Contact forces on a line: energy bounds for AAB, AAAB, AAAAB and AAAAAB with masses 1 : 2

Particles on a continuous line, at zero total momentum, have H = Σpᵢ²/2mᵢ − Σgᵢⱼ δ(xᵢ − xⱼ), with ħ = 1, masses m_A = 1 and m_B = 2, and couplings g_AA = 0 and g_AB = 1. Like particles are bosons. Bound the bottom E of the spectrum of AAB, AAAB, AAAAB and AAAAAB, and test its stability.

Bounds given as decimals are rounded outwards (lower ones down, upper ones up), and decimal values of ε down. Percentages come from the printed numbers.

Pairs. If the kinetic energy is shared out as Σaᵢⱼpᵢⱼ², with pᵢⱼ conjugate to xᵢ − xⱼ, each attractive pair contributes at least −g²/4a. With μ the reduced mass, the naive a = 1/[2μ(N − 1)], for N particles, drops the pairs' overall motion, and Hall and Post's a = (mᵢ + mⱼ)/(2μΣm) does not. Their optimized version also mixes spectators' momenta into each pᵢⱼ (particles are numbered alphabetically). Percentages are gaps to the best upper bound, relative to its size.
For AAB, the attractive pairs AB get a = 3/8 and E ≥ 2 × (−2/3) = −4/3 (97%), or a = 9/16 and E ≥ 2 × (−4/9) = −8/9 (31%). With p₁₃ = (p₁ − p₃)/2 − (21/64)p₂, the shares can be a = 0.72817, rounded down, and E ≥ −0.6867 (1.5%).
For AAAB, the attractive pairs AB get a = 1/4 and E ≥ 3 × (−1) = −3 (193%), or a = 9/20 and E ≥ 3 × (−5/9) = −5/3 (63%). With p₁₄ = (p₁ − p₄)/2 − (77/228)(p₂ + p₃), the shares can be a = 0.7124, rounded down, and E ≥ −1.053 (2.9%).
For AAAAB, the attractive pairs AB get a = 3/16 and E ≥ 4 × (−4/3) = −16/3 (287%), or a = 3/8 and E ≥ 4 × (−2/3) = −8/3 (94%). With p₁₅ = (p₁ − p₅)/2 − (29/84)(p₂ + p₃ + p₄), the shares can be a = 0.6995, rounded down, and E ≥ −1.430 (3.8%).
For AAAAAB, the attractive pairs AB get a = 3/20 and E ≥ 5 × (−5/3) = −25/3 (381%), or a = 9/28 and E ≥ 5 × (−7/9) = −35/9 (124%). With p₁₆ = (p₁ − p₆)/2 − (32/91)(p₂ + p₃ + p₄ + p₅), the shares can be a = 0.6892, rounded down, and E ≥ −1.814 (4.7%).

Orderings. Cut space into the orderings of the particles, and split each contact's g into shares y and y′ for the two orderings that meet there. In one ordering, give the particles numbers u that step up by y from left to right. Completing the squares |∂ᵢΨ + 2mᵢuᵢΨ|², with Σmu shifted to 0, absorbs those shares and leaves the energy ε = −2[Σmu² − (Σmu)²/Σm], so E ≥ min ε. One choice is y = g/2. Another is Barta's, 2mᵢuᵢ = −∂ᵢ ln ψ for ψ = exp(−Σκᵢⱼ|xᵢ − xⱼ|) with κ = μg, and then ε is ψ's local energy. Mirror images are counted together.
For AAB, κ = 0 (AA) and 2/3 (AB).
ordering | ε for y = g/2 | 2mu from ψ | its ε
AAB | −1/2 | −2/3, −2/3, 4/3 | −8/9
ABA | −1 | −2/3, 0, 2/3 | −4/9
Halving is limited by ABA, where u = (0, 1/2, 1) and E ≥ −2[3/2 − 2²/4] = −1 (48%). Barta's choice is limited by AAB, and gives E ≥ −8/9 (31%).
For AAAB, κ = 0 (AA) and 2/3 (AB).
ordering | ε for y = g/2 | 2mu from ψ | its ε
AAAB | −3/5 | −2/3, −2/3, −2/3, 2 | −5/3
AABA | −7/5 | −2/3, −2/3, 2/3, 2/3 | −7/9
Halving is limited by AABA, where u = (0, 0, 1/2, 1) and E ≥ −2[3/2 − 2²/5] = −7/5 (37%). Barta's choice is limited by AAAB, and gives E ≥ −5/3 (63%).
For AAAAB, κ = 0 (AA) and 2/3 (AB).
ordering | ε for y = g/2 | 2mu from ψ | its ε
AAAAB | −2/3 | −2/3, −2/3, −2/3, −2/3, 8/3 | −8/3
AAABA | −5/3 | −2/3, −2/3, −2/3, 4/3, 2/3 | −4/3
AABAA | −2 | −2/3, −2/3, 0, 2/3, 2/3 | −8/9
Halving is limited by AABAA, where u = (0, 0, 1/2, 1, 1) and E ≥ −2[5/2 − 3²/6] = −2 (45%). Barta's choice is limited by AAAAB, and gives E ≥ −8/3 (94%).
For AAAAAB, κ = 0 (AA) and 2/3 (AB).
ordering | ε for y = g/2 | 2mu from ψ | its ε
AAAAAB | −5/7 | −2/3, −2/3, −2/3, −2/3, −2/3, 10/3 | −35/9
AAAABA | −13/7 | −2/3, −2/3, −2/3, −2/3, 2, 2/3 | −19/9
AAABAA | −17/7 | −2/3, −2/3, −2/3, 2/3, 2/3, 2/3 | −11/9
Halving is limited by AAABAA, where u = (0, 0, 0, 1/2, 1, 1) and E ≥ −2[5/2 − 3²/7] = −17/7 (40%). Barta's choice is limited by AAAAAB, and gives E ≥ −35/9 (124%).

Best shares. Maximizing min ε, with y + y′ ≥ g at each contact, is a convex problem, whose solution is rounded here. The last column compares its multipliers with the orderings' probabilities in the best one-term trial state, each rounded so that they add up to 1. For AAB:
ordering | y | ε | probability
AAB | 0, 0.586 | −0.6868 | 0.586 / 0.526
ABA | 0.414, 0.414 | −0.6856 | 0.414 / 0.474
So E ≥ −0.6868, and with six decimals in y, E ≥ −0.6863 (1.4%, 0.05 s).
For AAAB:
ordering | y | ε | probability
AAAB | 0, 0, 0.66 | −1.046 | 0.372 / 0.297
AABA | 0, 0.5, 0.34 | −1.057 | 0.628 / 0.703
So E ≥ −1.057, and with six decimals in y, E ≥ −1.053 (2.9%, 0.01 s).
For AAAAB:
ordering | y | ε | probability
AAAAB | 0, 0, 0, 0.73 | −1.422 | 0.248 / 0.171
AAABA | 0, 0, 0.58, 0.27 | −1.444 | 0.473 / 0.497
AABAA | 0, 0.42, 0.42, 0 | −1.412 | 0.279 / 0.332
So E ≥ −1.444, and with six decimals in y, E ≥ −1.430 (3.8%, 0.02 s).
For AAAAAB:
ordering | y | ε | probability
AAAAAB | 0, 0, 0, 0, 0.8 | −1.829 | 0.171 / 0.098
AAAABA | 0, 0, 0, 0.65, 0.2 | −1.815 | 0.358 / 0.338
AAABAA | 0, 0, 0.5, 0.35, 0 | −1.808 | 0.471 / 0.564
So E ≥ −1.829, and with six decimals in y, E ≥ −1.814 (4.7%, 0.02 s).

Upper bounds. The state exp(−Σ c × gap between neighbours) is continuous if each rate c depends only on the two groups that the gap separates, and an ordering then has weight Π1/c, as does its mirror image.
For AAB, ψ has c = 2/3 (A|AB) and 4/3 (B|AA), and the weighted mean of its ε gives E ≤ −2/3. Rates (0.72, 1.3) give −0.6738, and a sum of six such terms gives −0.6766 (0.2 s).
For AAAB, ψ has c = 2/3 (A|AAB), 2 (B|AAA) and 4/3 (AA|AB), and the weighted mean of its ε gives E ≤ −1. Rates (0.76, 1.8, 1.4) give −1.020, and a sum of six such terms gives −1.023 (1.5 s).
For AAAAB, ψ has c = 2/3 (A|AAAB), 8/3 (B|AAAA), 4/3 (AA|AAB) and 2 (AB|AAA), and the weighted mean of its ε gives E ≤ −4/3. Rates (0.79, 2.3, 1.5, 2) give −1.370, and a sum of six such terms gives −1.377 (1.3 s).
For AAAAAB, ψ has c = 2/3 (A|AAAAB), 10/3 (B|AAAAA), 4/3 (AA|AAAB), 8/3 (AB|AAAA) and 2 (AAA|AAB), and the weighted mean of its ε gives E ≤ −5/3. Rates (0.81, 2.8, 1.5, 2.5, 2.1) give −1.723, and a sum of six such terms gives −1.733 (2.9 s).

Result. The same method bounds the fragments, whose energies are the break-up thresholds. For AAB, −0.6863 ≤ E ≤ −0.6766. The thresholds obey E(AB) ≥ −1/3 and E(AA) ≥ 0, so AAB is stable by at least 0.34. For AAAB, −1.053 ≤ E ≤ −1.023. The thresholds obey E(AAB) ≥ −0.687, E(AB) + E(AA) ≥ −0.334 and E(AAA) ≥ 0, so AAAB is stable by at least 0.33. For AAAAB, −1.430 ≤ E ≤ −1.377. The thresholds obey E(AAAB) ≥ −1.053, E(AAB) + E(AA) ≥ −0.687, E(AAA) + E(AB) ≥ −0.334 and E(AAAA) ≥ 0, so AAAAB is stable by at least 0.32. For AAAAAB, −1.814 ≤ E ≤ −1.733. The thresholds obey E(AAAAB) ≥ −1.430, E(AAAB) + E(AA) ≥ −1.053, E(AAB) + E(AAA) ≥ −0.687 and E(AAAA) + E(AB) ≥ −0.334, and the rest are no lower than the last, so AAAAAB is stable by at least 0.30.